Free energy of the spin-½ anisotropic XY antiferromagnet in a field on the bow-tie lattice with two types of bond at T = 6

The infinite bow-tie lattice has sites A and B in each cell (x,y). With a bare letter meaning cell 0, the bonds of type 1 are the translates of A–A(1,0), A–B and A–B(−1,0); those of type 2 are the translates of A–B(0,−1) and A–B(−1,−1). Each site has Pauli matrices X, Y, Z, and H is the sum of 2 XᵢXⱼ + YᵢYⱼ over bonds of type 1, XᵢXⱼ + (1/2) YᵢYⱼ over bonds of type 2 and −3 Zᵢ over sites. Bound f = −T ln tr e^(−H/T) per site.

Bounds are rounded outwards (lower ones down, upper ones up). Gaps and their scale Δ come from the printed numbers, and Δ is rounded up.

Cover the lattice with copies of a tile of N sites. The product of their Gibbs states gives Nf ≤ −T ln tr e^(−H_tile/T) + ⟨cut bonds⟩ (Gibbs–Bogoliubov).

The tile 1 = A, 2 = B has these levels.
even number of ↓: on ↑↑, ↓↓, [−6, 1; 1, 6] gives −√37, √37
odd number of ↓: on ↑↓, ↓↑, [0, 3; 3, 0] gives −3, 3
The trace is e^(1.0138) + e^(1/2) + e^(−1/2) + e^(−1.014) ≈ 5.374, and the cut bonds average zero, so f ≤ −5.0447.

The tile 1 = A, 2 = B, 3 = A(1,0), 4 = B(1,0), repeated by (2,0) and (0,1), has these levels.
even number of ↓: −12.271, −6, −4.218, −2.173, 0, 4.200, 7.792, 12.670
odd number of ↓: −10.518, −3 − √37, −5.178, −0.376, 2.208, −3 + √37, 7.082, 12.782
With them unrounded, the trace is e^(2.05) + e^(1.75) + e^(1.51) + e^(1) + e^(0.86) + … ≈ 31.263, so f ≤ −5.1636.

These are the bounds from the tiles found to keep the most squared coupling, with times that leave out that search.
N | bonds kept | f ≤ | time
2 | 1 of 5 | −5.0447 | <0.01 s
4 | 4 of 10 | −5.1636 | <0.01 s
6 | 7 of 15 | −5.2032 | <0.01 s
8 | 10 of 20 | −5.2230 | 0.01 s
10 | 13 of 25 | −5.2349 | 0.2 s

Now order the sites by y, then x, then letter. Give each a shield, a few earlier sites, and let h be its bonds to earlier sites plus its field. By strong subadditivity, f is at least the mean over sites of ⟨h⟩ − T[S(site and shield) − S(shield)]. Each term alone is at least −T ln λmax(R), where R is e^(−h/T) traced over the site.
A has the earlier neighbours B(−1,0), A(−1,0), B(0,−1), B(−1,−1), and R spans 2.255 to 3.490.
B has the earlier neighbour A, and R has eigenvalues 2.383, 2.422. Its shield then grows by B(1,−1), B(0,−1), B(−1,0).
So −3 ln(3.490 × 2.422) gives f ≥ −6.41. The Markov entropy decomposition instead minimizes that mean over density matrices that agree wherever their images under H's symmetries overlap, with shields grown to k sites. Its gap to the best tiling's f ≤ −5.2349 is given relative to Δ = 1.22, the most that the best lower bound lets f lie below −T ln 2.
k | unknown averages | f ≥ | gap/Δ | time
1 | 240 | −5.5057 | 22% | 0.4 s
2 | 240 | −5.4635 | 19% | 0.4 s
3 | 240 | −5.3836 | 12% | 0.3 s
4 | 421 | −5.3771 | 12% | 0.6 s

These are some uncertified averages in the density matrices that attain those bounds.
average | k = 1 | k = 2 | k = 4
⟨XX⟩ on A, A(1,0) | −0.113 | −0.221 | −0.179
⟨YY⟩ on A, A(1,0) | −0.097 | −0.084 | −0.090
⟨XX⟩ on A, B | −0.276 | −0.219 | −0.198
⟨YY⟩ on A, B | −0.077 | −0.076 | −0.096
⟨XX⟩ on A, B(0,−1) | −0.277 | −0.215 | −0.145
⟨YY⟩ on A, B(0,−1) | −0.051 | −0.054 | −0.055
⟨Z⟩ on A | 0.385 | 0.379 | 0.385
⟨Z⟩ on B | 0.386 | 0.403 | 0.417
⟨XX⟩ on B(−1,0), B(0,−1) | 0.740 | −0.144 | −0.085

With translations as the only lattice symmetry, k = 3 gives −5.3905. For comparison, the high-temperature series −T ln 2 − (71/8)T⁻¹ + (45/8)T⁻² + (9257/192)T⁻³ is no bound. It is set beside the bounds on f here.
T | k = 3 ≥ | tiles ≤ | series
24 | −17.008 | −16.949 | −16.992
12 | −9.020 | −8.919 | −8.990
6 | −5.384 | −5.234 | −5.259
3 | −3.934 | −3.758 | −2.627
3/2 | −3.430 | −3.263 | 9.829